A particle in an octomino

· A · · ·
· B · · ·
C D E F G
· H · · ·

A to H are unit squares. Bound the lowest eigenvalue λ of the continuum −∇² in the lettered region, with ψ = 0 on its walls. Then bound the probabilities of some well-occupied squares.

Bounds, including those on probabilities, are rounded outwards (lower ones down, upper ones up). Gaps and the probabilities' ranges come from the printed bounds.

Enlarging the region lowers λ, so the enclosing 5×4 box gives λ ≥ π²(1/25 + 1/16) ≥ 1.011. Rounding it into a disc of the same area 8 also lowers it (Faber–Krahn), so λ ≥ 2.4048²π/8 ≥ 2.271. Along a wall-to-wall chord of length ℓ, the kinetic energy is at least π²/ℓ² per unit probability. Summed over the axis-parallel chords through a point, 1/ℓ² is 1/25 + 1/16 = 41/400 in D; 1/25 + 1 = 26/25 in C, E, F and G; 1/16 + 1 = 17/16 in A, B and H. So λ ≥ 41π²/400 ≥ 1.011.

The inscribed 5×1 rectangle CDEFG gives λ ≤ 26π²/25 ≤ 10.27. A better trial state mixes the normalized ground states of two rectangles, each extended by zero: u₁ on CDEFG (5×1, level 10.27) and u₂ on ABDH (1×4, level 10.49). Where they overlap, (∫uᵢuⱼ, ∫∇uᵢ·∇uⱼ) is (0.264, 0.268) for u₁u₂. These are rounded to the safe side, and ψ = 10u₁ + 9u₂ has ∫ψ² ≥ 228.52 and ∫|∇ψ|² ≤ 1924.93, so λ ≤ 8.424.

Hersch's method gives each shared edge its own number p, and adds p∫ψ² over that edge to the energy on one side and −p∫ψ² on the other, which changes nothing in total. Each square then separates into intervals with these Robin coefficients at their ends (∞ at walls), and λ is at least the lowest square's level. The table gives each interval's two coefficients and its ground state, with rounded constants and coordinates measured within the square, and adds up the exact levels, each rounded down.

square | x ends: ground state | y ends: ground state | level ≥
A | (∞, ∞): sin(πx) | (−2, ∞): sinh(1.92(1−y)) | 9.86 − 3.67 = 6.19
B | (∞, ∞): sin(πx) | (−2, 2): exp(−2y) | 9.86 − 4.00 = 5.86
C | (∞, −2): sinh(1.92x) | (∞, ∞): sin(πy) | −3.67 + 9.86 = 6.19
D | (2, 2): cos(1.72x − 0.86) | (2, 2): cos(1.72y − 0.86) | 2.96 + 2.96 = 5.92
E | (−2, 2): exp(−2x) | (∞, ∞): sin(πy) | −4.00 + 9.86 = 5.86
F | (−2, 2): exp(−2x) | (∞, ∞): sin(πy) | −4.00 + 9.86 = 5.86
G | (−2, ∞): sinh(1.92(1−x)) | (∞, ∞): sin(πy) | −3.67 + 9.86 = 6.19
H | (∞, ∞): sin(πx) | (∞, −2): sinh(1.92y) | 9.86 − 3.67 = 6.19

Hence λ ≥ 5.86, set by B, E and F. Subdividing tightens this. Each row below uses the optimal p on its grid for the lower bound, and Rayleigh–Ritz with piecewise biquadratic functions for the upper one. Graded parts grow as 1:3:5:… from both ends.

parts per side | numbers p | functions | lower | upper | gap/upper | time
1 | 7 | 15 | 5.95 | 6.77 | 12% | 8 ms
2 equal | 46 | 93 | 5.95 | 6.71 | 11% | 10 ms
4 equal | 220 | 441 | 6.23 | 6.63 | 6.0% | 30 ms
8 equal | 952 | 1905 | 6.40 | 6.60 | 3.0% | 80 ms
8 graded | 952 | 1905 | 6.494 | 6.574 | 1.2% | 60 ms
16 graded | 3952 | 7905 | 6.547 | 6.571 | 0.37% | 0.3 s

The certificate's 5.86 closes 83% of the gap between Faber–Krahn's 2.271 and the upper bound 6.571.

Add a potential ±v where the ground state has probability P. As a trial state it gives λ(±v) ≤ λ ± vP, so with λ ≤ 6.571, Hersch's lower bounds on λ(+v) and λ(−v) confine P.

place | v | λ(+v) ≥ | λ(−v) ≥ | proved range of P | best trial state
D | 2 | 7.838 | 5.119 | 63.3% to 72.6% | 68.3%
E | 2 | 6.675 | 6.318 | 5.2% to 12.7% | 8.5%
B | 2 | 6.675 | 6.319 | 5.2% to 12.6% | 8.5%
C | 2 | 6.655 | 6.362 | 4.2% to 10.5% | 7.1%